Bosons with density-assisted hopping on the chain at filling 1/2

Each site of the infinite chain holds any number of bosons, n = b†b. A site has 2 neighbours.
H = −Σ_⟨ij⟩ K_ij + Σ u_i, with K_ij = b_i†b_j + ¼b_i†(n_i + n_j)b_j + h.c. and u = 3n(n − 1).
Bound e, the lowest energy per site at mean density ⟨n⟩ = 1/2.

Bounds and percentage ranges are rounded outwards (lower ends down, upper ends up). Gaps and other percentages come from the printed numbers.

Anderson's bound writes H as a sum of overlapping cluster Hamiltonians h, each at least its lowest level. A chemical potential handles the density: replacing u by v = u + n shifts e by 0.5. Each h conserves N = Σ n, so small N can be diagonalized (levels at or near the minimum are rounded down, to certified floors). For the tail of large N, h is bounded by a sum of one-site floors, since K_ij ≤ κ_i + κ_j with κ = ¾n + ½n².
A bond has h = −K₁₂ + ½(v₁ + v₂). On |1, 1⟩, |2, 0⟩ (symmetrized) it is [1, −5/2; −5/2, 4]. For N = 0…2 the lowest levels are 0, −0.50001, −0.4155. For whole n the floor is n² − 1.75n ≥ n − 1.75 on each end, so h ≥ N − 3.5, which is at least −0.5 from N = 3 on. So e ≥ −0.5 − 0.50001 ≥ −1.0001.

For the star of bonds around a site, let h be 0.52u + 0.68n at the centre, plus the mean of 0.48u + 0.66n − K over its 2 neighbours. For N = 0…4 the lowest levels are 0, −0.2234, −0.22397, 0.0644, 0.8497. For whole n the floor is 1.06n² − 1.63n ≥ 0.7n − 1.27 on the centre and 0.47n² − 0.765n ≥ 0.7n − 1.05 on each of 2 tips, so h ≥ 0.7N − 3.37, which is at least 0.13 from N = 5 on. The stars add up to H with u replaced by u + 1.34n, so e ≥ −0.67 − 0.22397 ≥ −0.8940.

Trial states bound e from above. The best Gutzwiller product of one-site states that was found has probabilities P(0), P(1), … ≈ 0.536, 0.428, 0.035, 0.001, <0.001, … with |⟨b⟩| = 0.66. From its unrounded amplitudes, on-site energy 0.22434 and hopping −1.0014 give e ≤ −0.7770. Products of clusters of 2 sites, holding 1/2 of the bonds, give −0.7946. Matrix-product states of bond dimension 2, 4, 8 and 12 give −0.8329, −0.8395, −0.8404 and −0.8405.

In the table, a cluster's bonds first have equal weights within a class, each with its share of its ends. Then each u, n and bond gets its own weight. The chemical potential is optimized for every entry. Sectors up to the listed N are certified one by one, on symmetric states, which hold the lowest level by Perron–Frobenius. An asterisk means that the tail's floor is reached, so a higher N could do better. Gaps from the reweighted bounds to −0.8405 are relative to T = 0.986, the size of the hopping energy in the matrix-product state.
clusters | sites | N ≤ | states in the largest sector | e ≥ (equal) | e ≥ (reweighted) | gap | seconds
bonds | 2 | 24 | 13 | −1.0001 | −1.0001 | 16% | 0.09
stars | 3 | 5 | 12 | −0.8939 | −0.8937 | 5.4% | 0.07
4 consecutive sites | 4 | 6 | 44 | −0.8950 | −0.8893 | 4.9% | 0.1
5 consecutive sites | 5 | 8 | 255 | −0.8693 | −0.8647 | 2.5% | 0.3
6 consecutive sites | 6 | 11 | 2184 | −0.8718 | −0.8630 | 2.3% | 1
7 consecutive sites | 7 | 12 | 9324 | −0.8606 | −0.8541 | 1.4% | 2
8 consecutive sites | 8 | 17 | 173052 | −0.8622 | −0.8534 | 1.3% | 99
9 consecutive sites | 9 | 13 | 101850 | −0.8559 | −0.8507* | 1.0% | 27

For the 9 consecutive sites, leaving the weights of n, of u or of the bonds unoptimized gives −0.8533, −0.8548 or −0.8550. With all weights free, also making equivalent sites agree on every P(n) up to n = 4 gives −0.8499. Thus −0.8499 ≤ e ≤ −0.8405, and the Gutzwiller bound is too high by 6.4% to 7.4% of T.

With the hopping scaled by s, using reweighted 7 consecutive sites:
s | e ≥ | Gutzwiller e ≤ | its largest |⟨b⟩|
1/4 | −0.1790 | −0.1424 | 0.55
1/2 | −0.3852 | −0.3223 | 0.60
3/4 | −0.6120 | −0.5367 | 0.64
5/4 | −1.1076 | −1.0351 | 0.68
As e is concave in s, the true hopping energy at s = 1 is at least (−1.1076 + 0.8405)/0.25 = −1.0684 and at most (−0.8405 + 0.612)/0.25 = −0.914.